Ground-state bootstrap of a chain of quartic oscillators

On the whole of ℝ³, with ħ = 1, H = ½(p_x² + p_y² + p_z²) + V and
  V = 0.1(x⁴ + y⁴ + z⁴) + (x²y² + y²z²) − 0.5(x + y + z).
Bound the ground energy E₀ on both sides.

Bounds, including derived ones, are rounded outwards (lower ones down, upper ones up). Widths and growth factors come from the printed numbers.

Expanded, V = 0.1x⁴ + x²y² + 0.1y⁴ + y²z² + 0.1z⁴ − 0.5x − 0.5y − 0.5z. The ground state is invariant under (x, z) → (z, x). The partial derivatives of V are
  V_x = 0.4x³ + 2xy² − 0.5
  V_y = 2x²y + 0.4y³ + 2yz² − 0.5
  V_z = 2y²z + 0.4z³ − 0.5
Stationarity, ⟨[H, O]⟩ = 0, gives
  O = xp_x: ⟨p_x²⟩ = 0.4⟨x⁴⟩ + 2⟨x²y²⟩ − 0.5⟨x⟩
  O = yp_y: ⟨p_y²⟩ = 2⟨x²y²⟩ + 0.4⟨y⁴⟩ + 2⟨y²z²⟩ − 0.5⟨y⟩
  O = p_x: 0.4⟨x³⟩ + 2⟨xy²⟩ − 0.5 = 0
  O = p_y: 2⟨x²y⟩ + 0.4⟨y³⟩ + 2⟨yz²⟩ − 0.5 = 0
  O = xp_y − yp_x: 1.6⟨x³y⟩ − 1.6⟨xy³⟩ + 2⟨xyz²⟩ − 0.5⟨x⟩ + 0.5⟨y⟩ = 0
So E₀ = ⟨ε⟩, with ε = 0.3x⁴ + 3x²y² + 0.3y⁴ + 3y²z² + 0.3z⁴ − 0.75x − 0.75y − 0.75z.

Every state has ⟨O†O⟩ ≥ 0, and the ground state also has ⟨O†[H, O]⟩ ≥ 0, as O cannot lower its energy. For O = ∂_x + W, with a polynomial W, these are ⟨P⟩ ≥ 0 and ⟨N⟩ ≥ 0, where
  P = xV_x + W² − W_x, N = ½V_xx − 2WV_x + 0.5|∇W|², and likewise in the other variables.

From below:
  O = ∂_x − 0.3 + 0.6x − 0.1y + 0.1x² + 0.4xy + 0.1y²: P₁ = 0.41x⁴ + 0.08x³y + 2.18x²y² + 0.08xy³ + 0.01y⁴ + 0.12x³ + 0.46x²y + 0.04xy² − 0.02y³ + 0.3x² − 0.36xy − 0.05y² − 1.06x − 0.34y − 0.51
  O = ∂_y − 0.2 + 0.7y + 0.5xy + 0.1y² + 0.5yz: P₂ = 2.25x²y² + 0.1xy³ + 0.5xy²z + 0.41y⁴ + 0.1y³z + 2.25y²z² + 0.7xy² + 0.14y³ + 0.7y²z − 0.2xy + 0.45y² − 0.2yz − 0.5x − 0.98y − 0.5z − 0.66
  O = ∂_z − 0.3 − 0.1y + 0.6z + 0.1y² + 0.4yz + 0.1z²: P₃ = 0.01y⁴ + 0.08y³z + 2.18y²z² + 0.08yz³ + 0.41z⁴ − 0.02y³ + 0.04y²z + 0.46yz² + 0.12z³ − 0.05y² − 0.36yz + 0.3z² − 0.34y − 1.06z − 0.51
  ε − 0.5P₁ − 0.5P₂ − 0.5P₃ = 0.095x⁴ − 0.04x³y + 0.785x²y² − 0.09xy³ − 0.25xy²z + 0.085y⁴ − 0.09y³z + 0.785y²z² − 0.04yz³ + 0.095z⁴ − 0.06x³ − 0.23x²y − 0.37xy² − 0.05y³ − 0.37y²z − 0.23yz² − 0.06z³ − 0.15x² + 0.28xy − 0.175y² + 0.28yz − 0.15z² + 0.03x + 0.08y + 0.03z + 0.84
This is 0.51 plus a sum of squares, whose exact Gram matrix has size 9.
Hence E₀ ≥ 0.51.

From above:
  O = ∂_x + 1.8x: N₄ = −1.44x⁴ − 7.2x²y² + 0.6x² + y² + 1.8x + 1.62
  O = ∂_y + 2.3y: N₅ = −9.2x²y² − 1.84y⁴ − 9.2y²z² + x² + 0.6y² + z² + 2.3y + 2.645
  O = ∂_z + 1.8z: N₆ = −7.2y²z² − 1.44z⁴ + y² + 0.6z² + 1.8z + 1.62
  −ε − 0.3N₄ − 0.26N₅ − 0.3N₆ − 0.27V_x − 0.14V_y − 0.27V_z = 0.132x⁴ + 1.552x²y² + 0.1784y⁴ + 1.552y²z² + 0.132z⁴ − 0.108x³ − 0.28x²y − 0.54xy² − 0.056y³ − 0.54y²z − 0.28yz² − 0.108z³ − 0.44x² − 0.756y² − 0.44z² + 0.21x + 0.152y + 0.21z − 1.3197
This is −2.35 plus a sum of squares, whose exact Gram matrix has size 9.
Hence E₀ ≤ 2.35.

Give weight 1 to x, y and z and weight 2 to each momentum. Both conditions, for all O up to a total weight, and stationarity, for products of two such O, form a semidefinite program in the moments. Its least and greatest ⟨H⟩ bound E₀, and its duals are checked exactly. The width between the bounds is relative to the zero-point energy, E₀ − min V ≈ 1.91.

constraints | free moments | lower | upper | width | seconds
⟨V⟩ with position moments only | 21 | −0.8354 | none | — | 0.02
weight 2, without ⟨O†[H, O]⟩ ≥ 0 | 18 | 0.65 | none | — | 0.02
weight 2 (13 operators) | 28 | 0.65 | 2.21 | 0.82 | 0.05
weight 3 (32 operators) | 78 | 1.0686 | 1.127 | 0.031 | 0.4
weight 4 (71 operators) | 149 | 1.076927 | 1.0781 | 6.1×10⁻⁴ | 4
weight 5 (140 operators) | 297 | 1.07701293 | 1.0770165 | 1.9×10⁻⁶ | 63

Trial states give E₀ ≤ 1.124 (Hartree product) and E₀ ≤ 1.07701333 (24 oscillator states a variable). The bootstrap's upper bound passes the first at weight 4.

With constraints left out at weight 3, each bound's distance from the opposite end of the best interval, [1.07701293, 1.07701333], grows by the factor in brackets:

restriction | lower | upper
momenta appear in no product | 1.059 (×2.1) | 1.96 (×18)
⟨O†[H, O]⟩ ≥ 0 only to weight 2, stationarity kept | 0.65 (×51) | 2.21 (×23)
⟨O†O⟩ only to weight 2 | 0.65 (×51) | 2.18 (×22)
no O of weight 3 acts on x or z | 0.69 (×46) | 2.09 (×20)
no O of weight 3 acts on y | 0.77 (×36) | 2.05 (×19)

The same constraints bound other means. The further columns are uncertified.

mean of | certified at weight 3 | a loose optimum at weight 2, without ⟨O†[H, O]⟩ ≥ 0 | Hartree product state
x | [0.410, 0.451] | 0.27 | 0.41
y | [0.193, 0.238] | 0.16 | 0.18
x² | [0.611, 0.659] | 0.75 | 0.60
y² | [0.357, 0.406] | 0.55 | 0.33
xy | [0.060, 0.081] | 0.0077 | 0.074
xz | [0.169, 0.220] | 0.077 | 0.17
x⁴ | [1.02, 1.14] | 1.00 | 0.96
p_x² | [0.575, 0.604] | 0.37 | 0.58

The covariance of x and y is in [−0.048, 0.002], which leaves its sign open. The variance of y is at least 0.3, so the dipole sum rule makes its polarizability at least 4 × 0.3² ≥ 0.360. The harmonic approximation min V + ½Σω, with min V ≈ −0.835 and ω ≈ 1.11, 1.17, 2.15, gives 1.38, which is provably too high.